Free energy of the spin-½ Ising ferromagnet in a tilted field on the square-kagome lattice at T = 3/2

The infinite square-kagome lattice has sites A to F in each cell (x,y). The bonds are A–B, A–C, A–D, A–F(0,−1), B–C(1,0), B–E, B–F(0,−1), C–D, C–E(−1,0), D–E, D–F, E–F and their translates, where a bare letter means cell 0. Each site has Pauli matrices X, Y, Z, and H is the sum of −ZᵢZⱼ over bonds and −2 Xᵢ − 2 Zᵢ over sites. Bound f = −T ln tr e^(−H/T) per site.

Bounds are rounded outwards (lower ones down, upper ones up). Gaps and their scale Δ come from the printed numbers, and Δ is rounded up.

Cover the lattice with copies of a tile of N sites. The product of their Gibbs states gives Nf ≤ −T ln tr e^(−H_tile/T) + ⟨cut bonds⟩ (Gibbs–Bogoliubov). For a lower bound, put bonds related by H's symmetries in one class, and divide each coupling in the tile by the share of its class that the tiles keep. H is then the mean of that tiling's symmetric images, and as f is concave in H, Nf is at least the scaled tile's free energy.

The tile 1 = A, 2 = B, 3 = C, 4 = D, 5 = E, 6 = F has the trace e^(15.0518) + e^(9.48) + e^(9.37) + e^(9.36) + e^(8.39) + … ≈ 3.490×10⁶, and the cut bonds add −3.151, so f ≤ −4.2915. Scaling 1–3, 3–4, 4–6, 5–6 by 2 makes the trace e^(17.37385) + e^(11.62) + e^(9.87) + e^(9.83) + e^(9.16) + … ≈ 3.5276×10⁷, so f ≥ −4.3447.

Now order the sites by y, then x, then letter. Give each a shield, a few earlier sites, and let h be its bonds to earlier sites plus its field. By strong subadditivity, f is at least the mean over sites of ⟨h⟩ − T[S(site and shield) − S(shield)]. Each term alone is at least −T ln λmax(R), where R is e^(−h/T) traced over the site.
A has the earlier neighbour F(0,−1), and R has eigenvalues 4.665, 11.15. Its shield then grows by B(−1,0), E(−1,0).
B has the earlier neighbours A, F(0,−1), and R has eigenvalues 4.057, 6.742 (×2), 19.77. Its shield then grows by F(1,−1).
C has the earlier neighbours A, E(−1,0), B(−1,0), and R has eigenvalues 4.665 (×4), 11.15 (×3), 36.27.
D has the earlier neighbours C, A, and R has eigenvalues 4.057, 6.742 (×2), 19.77. Its shield then grows by B.
E has the earlier neighbours D, B, and R has eigenvalues 4.057, 6.742 (×2), 19.77. Its shield then grows by F(1,−1).
F has the earlier neighbours E, D, and R has eigenvalues 4.057, 6.742 (×2), 19.77. Its shield then grows by F(−1,0).
So −(1/4) ln(11.15 × 19.77 × 36.27 × 19.77 × 19.77 × 19.77) gives f ≥ −4.49. The Markov entropy decomposition instead minimizes that mean over density matrices that agree wherever their images under H's symmetries overlap, with shields grown to k sites. Its gap to the best tiling's f ≤ −4.2915 is given relative to Δ = 3.30, the most that the best lower bound lets f lie below −T ln 2.
k | unknown averages | f ≥ | gap/Δ | time
1 | 120 | −4.3320 | 1.2% | 0.2 s
2 | 139 | −4.3319 | 1.2% | 0.2 s
3 | 453 | −4.3319 | 1.2% | 0.7 s

These are some uncertified averages in the density matrices that attain those bounds, with a dash where none of them holds the sites.
average | k = 1 | k = 2 | k = 3
⟨ZZ⟩ on A, B | 0.891 | 0.891 | 0.891
⟨ZZ⟩ on A, C | 0.891 | 0.891 | 0.891
⟨X⟩ on A | 0.329 | 0.329 | 0.329
⟨Z⟩ on A | 0.943 | 0.943 | 0.943
⟨X⟩ on C | 0.329 | 0.329 | 0.329
⟨Z⟩ on C | 0.943 | 0.943 | 0.943
⟨ZZ⟩ on A, B(−1,0) | 0.891 | 0.890 | 0.890
⟨ZZ⟩ on F(0,−1), B(−1,0) | – | 0.891 | 0.890
⟨ZZ⟩ on A, E(−1,0) | 0.891 | 0.891 | 0.890

For comparison, the high-temperature series −T ln 2 − 5T⁻¹ − (26/3)T⁻² − 16T⁻³ is no bound. It is set beside the bounds on f here.
T | k = 2 ≥ | tiles ≤ | series
6 | −5.302 | −5.208 | −5.307
3 | −4.393 | −4.308 | −5.302
3/2 | −4.332 | −4.291 | −12.966
3/4 | −4.332 | −4.295 | −60.520
3/8 | −4.332 | −4.295 | −378.630